Free energy of a spin-3/2 Heisenberg cluster of six sites

Quantum spins a, b, c, d, e, f of size 3/2 have H = ΣJ S·S′ = a·c + a·d + a·f + b·c + b·d + c·d + c·e + d·e + e·f. With ħ and Boltzmann's constant 1, bound F = −T ln Z at T = 5.

Bounds are rounded outwards (lower ones down, upper ones up), and the gaps between them come from the printed numbers.

There are 4⁶ = 4096 states. With X = S(S + 1) = 15/4, the means mₙ of Hⁿ over them are m₁ = 0, m₂ = ΣJ²XX′/3 = (9×(15/4)²)/3 = 675/16 and, with three triangles, acd, bcd and cde, m₃ = (2/3)ΣΠ(JX) − ΣJ³XX′/6 = (2/3)(3×3375/64) − (2025/16)/6 = 675/8. Exact integer traces give the next ones as 1432245/256, 1794525/64, 4916799735/4096, 19384249605/2048.

Adding angular momenta, a·(c + d + f) ≥ −33/4, (b·c + b·d + c·d) ≥ −21/4 and e·(c + d + f) ≥ −33/4, so H ≥ −87/4. Parallel spins give the ceiling 81/4.

Z/4096 is the mean over the spectrum of φ(x) = exp(−(1/5)x), whose derivatives alternate in sign. A Gauss, Radau or Lobatto rule replaces the spectrum by a few weighted nodes with the same first K moments. It fixes none, one or both of those two ends as nodes, and the others are the roots of an orthogonal polynomial. By Hermite's remainder it overestimates Z if it has a node at −87/4, and otherwise underestimates it.
K = 2: Radau gives (75/916) φ(−87/4) + (841/916) φ(225/116) ≈ 6.344 + 0.623, so F ≥ −51.295.
   Radau gives (243/268) φ(−25/12) + (25/268) φ(81/4) ≈ 1.375 + 0.002, so F ≤ −43.188.
K = 3: Lobatto gives 0.03862 φ(−87/4) + 0.9034 φ(−175/472) + 0.05802 φ(81/4) ≈ 2.992 + 0.973 + 0.001, so F ≥ −48.478.
   Gauss, from the roots of 16x² − 32x − 675, gives 0.5761 φ((4 − √691)/4) + 0.4239 φ((4 + √691)/4) ≈ 1.7557 + 0.0932, so F ≤ −44.661.
K = 4: Radau, from the roots of 910800x² − 5430824x − 31423725, gives 0.013526 φ(−87/4) + 0.6941 φ(−3.606) + 0.29233 φ(9.568) ≈ 1.0480 + 1.4277 + 0.0431, so F ≥ −46.208.
   Radau, from the roots of 69840x² + 233688x − 2168525, gives 0.39072 φ(−7.491) + 0.58435 φ(4.145) + 0.024929 φ(81/4) ≈ 1.748 + 0.255 + 0.0004, so F ≤ −45.063.
K = 5: Lobatto, from the roots of x² − 0.4294x − 32.45, gives 0.006928 φ(−87/4) + 0.52458 φ(−5.4858) + 0.4505 φ(5.915) + 0.01795 φ(81/4) ≈ 0.537 + 1.571 + 0.138 + 0.0003, so F ≥ −45.636.
   Gauss, from the roots of x³ − 3.64505x² − 125.325x + 69.4004, gives 0.20867 φ(−9.8269) + 0.6606 φ(0.5464) + 0.13072 φ(12.926) ≈ 1.4894 + 0.5922 + 0.0099, so F ≤ −45.278.
K = 6: Radau, from the roots of x³ − 9.3312x² − 91.421x + 265.58, gives 0.00351063 φ(−87/4) + 0.34047 φ(−7.5206) + 0.569964 φ(2.4525) + 0.0860520 φ(14.399) ≈ 0.272 + 1.532 + 0.349 + 0.005, so F ≥ −45.435.
   Radau, from the roots of x³ + 4.68859x² − 97.4404x − 189.358, gives 0.114706 φ(−11.6550) + 0.61895 φ(−1.8441) + 0.25483 φ(8.8105) + 0.01151 φ(81/4) ≈ 1.1801 + 0.8950 + 0.0438 + 0.0002, so F ≤ −45.343.

Twenty traces took 17 s. Gaps are relative to −T ln 4096 − F, which is 3.78 at the last row's midpoint, and K = 11 is skipped.
K | F ≥ | F ≤ | gap
6 | −45.435 | −45.343 | 2.4%
7 | −45.386 | −45.364 | 0.58%
8 | −45.3751 | −45.3702 | 0.13%
9 | −45.37238 | −45.37146 | 0.024%
10 | −45.37195 | −45.37177 | 0.0048%
12 | −45.3718345 | −45.3718300 | 0.00012%
13 | −45.37183188 | −45.37183128 | 1.6×10⁻⁵%
For the lower bound at K = 6, the bond-by-bond floor −135/4 gives −45.597, and the floor −19.93 from a certified diagonalization gives −45.420.

The susceptibility has χT = tr M²e^(−H/T)/Z, with M = ΣSᶻ. The same rules bound that trace, on the spectrum weighted by M², and it is divided by the opposite bound on Z. The mean of M² over all states is ΣX/3 = 15/2, that of M²H is (2/9)ΣJXX′ = 225/8, and higher powers of H give 14675/32, 605415/128, 41844375/512, 2403673245/2048. With K = 12:
T | F ≥ | F ≤ | χT ≥ | χT ≤
20 | −167.377 | −167.376 | 6.259 | 6.260
10 | −85.162 | −85.161 | 5.296 | 5.297
5 | −45.372 | −45.371 | 3.925 | 3.926
5/2 | −27.817 | −27.811 | 2.308 | 2.318
5/4 | −22.19 | −21.78 | 0.72 | 1.76